The head of the 3 ← 0 band of ¹²⁸Te¹⁹F⁺

For the ³Σ⁻ state of ¹²⁸Te¹⁹F⁺, with electron spin ignored, let ρ = r/(1.848 Å) > 0 be the scaled bond length and z = 1 − 1/ρ. At rotational quantum number J, in cm⁻¹,

H_J = 0.2984(−d²/dρ² + J(J + 1)/ρ²) + V, V = 431500z² − 544000z³ − 258000z⁴ − 701000z⁵ + 16000000z⁶.

The constant B = 0.2984 belongs to the reduced mass 16.541 u. V was fitted to B3LYP/def2-TZVPP energies from 1.66 to 2.14 Å (rms error 2 cm⁻¹ about its unrounded minimum) and made to keep a single well outside that range; the rounded numbers define H_J.

Its eigenvalues are E(v, J), v = 0, 1, …. The R branch has lines R(J) = E(3, J + 1) − E(0, J). Find a J at which they stop rising and turn back, and prove it. All claims are about this model, not about experiment.

Bounds, including derived ones, are rounded outwards (lower ones down, upper ones up). Widths come from the rounded bounds, not all of which are printed.

An uncertified grid solution has rotational constants B₀ = 0.297556 and B₃ = 0.292461. With m = J + 1 the lines are then near 2115.57 + 0.590017m − 0.005095m², highest at J ≈ 56.9. The centrifugal term −4Dm³, with D = 0.2984²/431500 = 2.06×10⁻⁷, moves this to 56.1, and the grid's own lines peak at J = 56. A proof needs opposite signs for

R(56) − R(55) = E(3, 57) − E(3, 56) − E(0, 56) + E(0, 55),
R(57) − R(56) = E(3, 58) − E(3, 57) − E(0, 57) + E(0, 56).

Upper bounds alone decide neither. Sharp lower bounds up to v = 3 need a rough one on v = 4. Sturm's theorem gives V ≥ 334000(z − 0.002)² − 6 on z < 1. This Kratzer potential has the exact levels 334000·0.998²·(1 − g/n²) − 6, with g = 334000/0.2984 = 1119302.95 and n = v + ½ + √(g + (J + ½)²). Hence E(4, 55) ≥ 3707.3 (n = 1063.925882), E(4, 56) ≥ 3740 (n = 1063.978739), E(4, 57) ≥ 3773.3 (n = 1064.032538) and E(4, 58) ≥ 3807.1 (n = 1064.087278).

At J = 57, the 4 functions ρ^(1186.5 + k) exp(−1176ρ), k = 0, 1, 2, 3, have Ritz values θ = 1339.5144, 2045.5236, 2745.4450, 3439.4613, rounded up. The residuals (H − θᵢ)φᵢ of the Ritz vectors have the Gram matrix

G ≈ [16.1555, −91.4621, 7.30286, 7.72479; −91.4621, 528.733, −152.172, 54.7769; 7.30286, −152.172, 1342.06, −386.288; 7.72479, 54.7769, −386.288, 2614.59].

The distances to 3773.3 are d = 2433.79, 1727.78, 1027.86, 333.839. Lehmann's lower bounds are the eigenvalues of the matrix form of Temple's formula,

θᵢδᵢⱼ − Gᵢⱼ/√(dᵢdⱼ) ≈ [1339.5077, 0.0446, −0.0046, −0.0086; 0.0446, 2045.2175, 0.1142, −0.0721; −0.0046, 0.1142, 2744.1393, 0.6594; −0.0086, −0.0721, 0.6594, 3431.6294],

namely E(0, 57) ≥ 1339.5076, E(1, 57) ≥ 2045.2175, E(2, 57) ≥ 2744.1386 and E(3, 57) ≥ 3431.6300.

The table's first two rows take their upper bounds from ρ^1186.5 to ρ^1189.5, times exp(−1176ρ), and each later row adds one power at either end. Widths of enclosures are relative to 2B = 0.5968, the spacing of lines near the band's origin. Bounds that are not printed are kept to 7 decimals. Lehmann's times leave out optimizing the Kratzer potential and the exponents.

lower bounds | width of E(0, 57) | width of E(3, 57) | R(56) − R(55) | R(57) − R(56) | time
Kratzer | 8870% | 47800% | [−338, 339] | [−338, 339] | 300 ms
Lehmann, 4 functions | 1.1% | 1310% | [−8, 8] | [−8, 8] | 30 ms
Lehmann, 6 functions | 0.0040% | 1280% | [−8, 8] | [−8, 8] | 30 ms
Lehmann, 8 functions | 3.4×10⁻⁵% | 2.6% | [−0.010, 0.021] | [−0.021, 0.011] | 30 ms
Lehmann, 10 functions | 1.7×10⁻⁵% | 0.042% | [0.00509, 0.00558] | [−0.00547, −0.00493] | 50 ms
Lehmann, 12 functions | 1.7×10⁻⁵% | 0.0025% | [0.005330, 0.005360] | [−0.005201, −0.005170] | 50 ms

Both signs are first decided with 10 functions. The last row gives

J | E(0, J) | E(3, J + 1) | R(J)
55 | [1272.5595455, 1272.5595456] | [3405.037011, 3405.037025] | [2132.4774654, 2132.4774795]
56 | [1305.7404967, 1305.7404968] | [3438.223307, 3438.223322] | [2132.4828102, 2132.4828253]
57 | [1339.5086288, 1339.5086289] | [3471.986254, 3471.986269] | [2132.4776251, 2132.4776402]

So the R branch of ¹²⁸Te¹⁹F⁺ turns back at J = 56, about 16.9 cm⁻¹ above the band's origin. The rigid estimate 56.9 is 1 line too late, and the corrected one, 56.1, names the right line.

Gaps and ratios use the printed bounds unless stated. Intermediate decimals and uncertified values are each rounded from full precision.